Free energy of a spin-3/2 Heisenberg cluster of six sites

Quantum spins a, b, c, d, e, f of size 3/2 have H = ΣJ S·S′ = 2 (a·b + a·d + b·d + b·f) + a·c + b·c + c·d + c·e + c·f. With ħ and Boltzmann's constant 1, bound F = −T ln Z at T = 4.

Bounds are rounded outwards (lower ones down, upper ones up), and the gaps between them come from the printed numbers.

There are 4⁶ = 4096 states. With X = S(S + 1) = 15/4, the means mₙ of Hⁿ over them are m₁ = 0, m₂ = ΣJ²XX′/3 = (4×4×(15/4)² + 5×(15/4)²)/3 = 1575/16 and, with five triangles, abc, abd, acd, bcd and bcf, m₃ = (2/3)ΣΠ(JX) − ΣJ³XX′/6 = (2/3)(4×3375/32 + 3375/8) − (8325/16)/6 = 15225/32. Exact integer traces give the next ones as 7179045/256, 89664825/256, 52659080715/4096.

Adding angular momenta, 2 (a·b + a·d + b·d) ≥ −21/2, c·(a + b + d + e + f) ≥ −51/4 and 2 b·f ≥ −15/2, so H ≥ −123/4. Parallel spins give the ceiling 117/4.

Z/4096 is the mean over the spectrum of φ(x) = exp(−(1/4)x), whose derivatives alternate in sign. A Gauss, Radau or Lobatto rule replaces the spectrum by a few weighted nodes with the same first K moments. It fixes none, one or both of those two ends as nodes, and the others are the roots of an orthogonal polynomial. By Hermite's remainder it overestimates Z if it has a node at −123/4, and otherwise underestimates it.
K = 2: Radau gives (175/1856) φ(−123/4) + 0.9057 φ(525/164) ≈ 205.64 + 0.41, so F ≥ −54.584.
   Radau gives 0.8968 φ(−175/52) + (175/1696) φ(117/4) ≈ 2.080 + 7×10⁻⁵, so F ≤ −36.200.
K = 3: Lobatto gives 0.04208 φ(−123/4) + 0.8900 φ(−0.7783) + 0.06792 φ(117/4) ≈ 91.77 + 1.08 + 5×10⁻⁵, so F ≥ −51.396.
   Gauss, from the roots of 48x² − 232x − 4725, gives 0.61833 φ(−7.7950) + 0.3817 φ(12.63) ≈ 4.341 + 0.016, so F ≤ −39.158.
K = 4: Radau, from the roots of x² − 9.870x − 82.32, gives 0.013818 φ(−123/4) + 0.7081 φ(−5.393) + 0.2781 φ(15.26) ≈ 30.136 + 2.727 + 0.006, so F ≥ −47.242.
   Radau, from the roots of x² + 2.9137x − 72.366, gives 0.453998 φ(−10.0875) + 0.5160 φ(7.174) + 0.03002 φ(117/4) ≈ 5.653 + 0.086 + 2×10⁻⁵, so F ≤ −40.260.
K = 5: Lobatto, from the roots of x² − 1.385x − 75.71, gives 0.005942 φ(−123/4) + 0.5526 φ(−8.036) + 0.4181 φ(9.421) + 0.02340 φ(117/4) ≈ 12.959 + 4.120 + 0.040 + 2×10⁻⁵, so F ≥ −44.632.
   Gauss, from the roots of x³ − 10.45726x² − 234.3393x + 553.6055, gives 0.301854 φ(−12.2854) + 0.579527 φ(2.19283) + 0.118619 φ(20.5498) ≈ 6.511 + 0.335 + 0.001, so F ≤ −40.966.
K = 6: Radau, from the roots of x³ − 16.1925x² − 177.735x + 1025.71, gives 0.002440 φ(−123/4) + 0.39856 φ(−10.396) + 0.5114 φ(4.459) + 0.08758 φ(22.13) ≈ 5.32 + 5.36 + 0.17 + 0.0003, so F ≥ −42.808.
   Radau, from the roots of x³ + 0.8614157x² − 201.3605x − 265.4807, gives 0.2029121 φ(−13.94002) + 0.56437 φ(−1.322) + 0.21767 φ(14.40) + 0.015051 φ(117/4) ≈ 6.620 + 0.785 + 0.006 + 1×10⁻⁵, so F ≤ −41.282.

Twenty traces took 15 s. Gaps are relative to −T ln 4096 − F, which is 8.24 at the last row's midpoint, and some odd K are skipped.
K | F ≥ | F ≤ | gap
6 | −42.808 | −41.282 | 19%
7 | −41.963 | −41.422 | 6.6%
8 | −41.654 | −41.480 | 2.1%
9 | −41.550 | −41.500 | 0.61%
10 | −41.521 | −41.506 | 0.18%
12 | −41.50999 | −41.50919 | 0.0097%
14 | −41.509386 | −41.509350 | 0.00044%
15 | −41.5093623 | −41.5093560 | 7.6×10⁻⁵%
For the lower bound at K = 6, the bond-by-bond floor −195/4 gives −47.831, and the floor −21.76 from a certified diagonalization gives −41.889.

The susceptibility has χT = tr M²e^(−H/T)/Z, with M = ΣSᶻ. The same rules bound that trace, on the spectrum weighted by M², and it is divided by the opposite bound on Z. The mean of M² over all states is ΣX/3 = 15/2, that of M²H is (2/9)ΣJXX′ = 325/8, and higher powers of H give 34075/32, 2147845/128, 219988975/512, 19353541165/2048. With K = 12:
T | F ≥ | F ≤ | χT ≥ | χT ≤
16 | −135.853 | −135.852 | 5.528 | 5.529
8 | −71.524 | −71.523 | 4.374 | 4.375
4 | −41.510 | −41.509 | 3.191 | 3.194
2 | −29.04 | −28.78 | 2.05 | 2.91
1 | −28.29 | −23.81 | 0.01 | no useful bound